Weighted clusters for a compass-type model on the J₁–J₂–J₃ triangular lattice, K = (−1, −0.2, −0.4)

Spins 1/2 with Pauli matrices σ = (X, Y, Z) sit on the infinite J₁–J₂–J₃ triangular lattice. Its 2D cell has one site (A), and A(1,0) is A shifted by (1,0) cells. Each cell's nine bonds form three symmetry classes:
class 1, K₁ = −1: x-bonds A–A(1,0), A–A(0,1), A–A(1,−1) (first neighbours, making a connected net)
class 2, K₂ = −0.2: y-bonds A–A(1,1), A–A(2,−1), A–A(1,−2) (second neighbours, making separate nets)
class 3, K₃ = −0.4: z-bonds A–A(2,0), A–A(0,2), A–A(2,−2) (third neighbours, making separate nets)
H = Σ K σᵞᵢσᵞⱼ counts each bond once. Here γ is the bond's own axis. Bound the ground-state energy per site, e.

Bounds are rounded outwards (lower ones down, upper ones up), and a tiny safety margin can shift even round values. Unless stated otherwise, gaps and percentages come from the printed numbers.

Let k₁, k₂, k₃ be the means of ⟨σᵞσᵞ⟩ over each class. Then e = −3k₁ − 0.6 k₂ − 1.2 k₃. A site's half of its bonds splits by axis into anticommuting sums, with norms (3, 0.6, 1.2) at A. Their squares add, so e ≥ −√(3² + 0.6² + 1.2²) ≥ −3.2864.

Any state bounds e from above. These repeat a unit along the given cell vectors, perhaps with commuting or disjoint gates on top, so that interval arithmetic can evaluate them on the infinite lattice.
optimized unit | repeated by | e ≤
one unentangled spin | (1,0) (0,1) | −3 + 10⁻⁶
one spin with 9 commuting gates exp(−iθSᶻSᶻ), one a bond, in local axes | (1,0) (0,1) | −3.0265
one 16-site cluster | (4,−4) (1,3) | −3.0111
one 16-site cluster joined by three 4-site gates | (3,2) (2,−4) | −3.0125

For Anderson's cluster bound, spread one cell's total couplings, −3 for k₁, −0.6 for k₂ and −1.2 for k₃, over the matching terms in a cluster, to make an operator W. Averaged over its symmetry copies, ⟨W⟩ = e in the ground state, so e ≥ λ for its lowest eigenvalue λ. The weights can be tuned, and other terms added with weights that cancel over equivalent places, since neither changes that average. These are six of 50 clusters tried with tuned weights, each the best trade-off of bound and simplicity in its size range, except III, picked as a weaker contrast:
I, a 5-site simplex: A, A(1,0), A(−1,0), A(0,−1), A(1,−2)
II, a 6-site simplex with one of its 30 neighbours: A, A(1,0), A(−1,0), A(0,−1), A(1,−1), A(1,−2), A(−1,−2)
III, A with six of its 18 neighbours: A, A(1,0), A(−1,0), A(0,1), A(0,−1), A(1,−1), A(−1,1)
IV, a 5-site simplex with four of its 30 neighbours: A, A(1,0), A(−1,0), A(0,1), A(0,−1), A(1,−1), A(−1,1), A(1,1), A(−1,−1)
V, a 5-site simplex with four of its 30 neighbours and two further sites: A, A(1,0), A(−1,0), A(0,1), A(0,−1), A(1,−1), A(−1,1), A(1,1), A(−1,−1), A(3,−3), A(−3,3)
VI, a class-1 bond with twelve of its 22 neighbours: A, A(1,0), A(−1,0), A(2,0), A(−2,0), A(3,0), A(0,−1), A(1,1), A(−1,1), A(2,−1), A(0,2), A(1,−2), A(−1,2), A(2,−2)

The table has certified lower bounds on e, with the number of free weights in brackets. The gap is from a row's best bound to the best trial state's energy, relative to that energy's magnitude, 3.0265.
cluster | sites | bonds by class | equal weights | tuned weights | added pair terms | added four-site terms | gap | seconds
I | 5 | 5+2+3 | −3.2287 | −3.1557 (3) | −3.1354 (9) | −3.1332 (15) | 3.5% | 0.1
II | 7 | 9+4+5 | −3.2342 | −3.0914 (8) | −3.0824 (24) | −3.0763 (156) | 1.6% | 1
III | 7 | 12+6+3 | −3.1814 | −3.1431 (1) | −3.1349 (3) | −3.1347 (6) | 3.6% | 0.4
IV | 9 | 16+8+7 | −3.1322 | −3.0722 (8) | −3.0628 (24) | not run | 1.2% | 0.9
V | 11 | 16+8+9 | −3.1337 | −3.0610 (9) | −3.0501 (33) | not run | 0.78% | 9
VI | 14 | 19+18+14 | −3.0713 | −3.0450 (14) | −3.0412 (66)* | not run | 0.49% | 59
A * marks a search that stopped early. On VI, tuned weights close 59% of the gap from −3.0713 and added pair terms 8.5%.

Number the sites of V from 1 to 11. Each row's terms share its weight evenly.
for | terms | equal weight | mean in a ground state of that W | tuned weight
k₁ | 1–2, 1–3, 1–4, 1–5 | −0.75 | 0.989 | 1.74
k₁ | 1–6, 1–7 | −0.375 | 0.896 | −2.11
k₁ | 2–4, 3–5 | −0.375 | 0.984 | 0.2
k₁ | 2–6, 3–7, 4–7, 5–6 | −0.75 | 0.892 | −2.36
k₁ | 2–8, 3–9, 4–8, 5–9 | −0.75 | 0.942 | −0.47
k₂ | 1–8, 1–9 | −0.15 | 0.053 | −0.04
k₂ | 2–5, 3–4 | −0.15 | 0.059 | 0.01
k₂ | 2–7, 3–6, 4–6, 5–7 | −0.3 | 0.060 | −0.57
k₃ | 2–3, 4–5 | −4/15 | 0.096 | −0.05
k₃ | 6–7 | −2/15 | 0.260 | −0.3
k₃ | 6–8, 6–9, 7–8, 7–9 | −8/15 | 0.225 | −0.6
k₃ | 6–10, 7–11 | −4/15 | 0.359 | −0.25
Equal weights let k₃ be 0.096 on 2–3 but 0.359 on the equivalent 6–10. Tuning gives these two terms the weights −0.025 and −0.13, and both means become 0.087 in a mixture of the tuned W's lowest states. With these rounded weights, interval Cholesky factorization proves W ≥ −3.0610, so e ≥ −3.0610.

That optimum still tells apart operators that the lattice makes equivalent. Added terms equalize the sets (a) and (b) in turn, each the best of up to four tried, using five of the 24 further free weights.
set | added terms | mean just before its turn | weight
(a) | X₂X₃, X₄X₅ | 0.980 | 0.817
(a) | X₆X₇ | 0.963 | −0.072
(a) | X₆X₈, X₇X₈, X₆X₉, X₇X₉ | 0.968 | −0.703
(a) | X₆X₁₀, X₇X₁₁ | 0.000 | −0.042
(b) | X₁X₈, X₁X₉ | 0.979 | 0.527
(b) | X₃X₄, X₂X₅ | 0.984 | 0.271
(b) | X₃X₆, X₄X₆, X₂X₇, X₅X₇ | 0.973 | −0.798
The twelve earlier weights are now 0.869, −1.419, 0.033, −2.363, −0.12, −0.076, −0.016, −0.508, −0.099, −0.297, −0.502, −0.302. With this rounding, W ≥ −3.0512, so e ≥ −3.0512, a gain of 0.0098. With unrounded weights, the two steps bring 67% and 33% of the gain. The table's −3.0501 comes from a separate certificate, with all 33 free weights tuned to seven decimals.

The best lower bound is the table's entry for VI with added pair terms, whose certificate isn't printed. So −3.0412 ≤ e ≤ −3.0265, which is 0.0265 to 0.0412 below the unentangled state's −3.
uncertified mean | optimum of cluster VI | best trial state | difference × coefficient in e
k₁ | 0.9838 | 0.9907 | −0.0207
k₂ | 0.0216 | 0.0174 | 0.0025
k₃ | 0.0637 | 0.0367 | 0.0324
The last column adds up to 0.0142, which differs from cluster VI's gap of 0.0147 as its optimum's means are only approximate.

Retuning cluster V, without added terms, at other values of K₂ gives these bounds, beside its uncertified means:
K₂ | e ≥ | k₁ | k₂ | k₃
−0.8 | −3.3874 | 0.81 | 0.34 | 0.13
−0.6 | −3.2234 | 0.90 | 0.22 | 0.11
−0.4 | −3.1195 | 0.95 | 0.13 | 0.10
0 | −3.0416 | 0.98 | −0.0001 | 0.08
0.2 | −3.0587 | 0.97 | −0.05 | 0.09
0.6 | −3.1735 | 0.94 | −0.13 | 0.10
Used as a trial state at another K₂, the original ground state has energy e + (3k₂)(K₂ + 0.2), which can't be below that row's bound. Since e ≤ −3.0265, K₂ = 0 gives k₂ ≥ (−3.0416 + 3.0265)/0.6 ≥ −0.026 and K₂ = −0.4 gives k₂ ≤ (−3.1195 + 3.0265)/(−0.6) ≤ 0.155.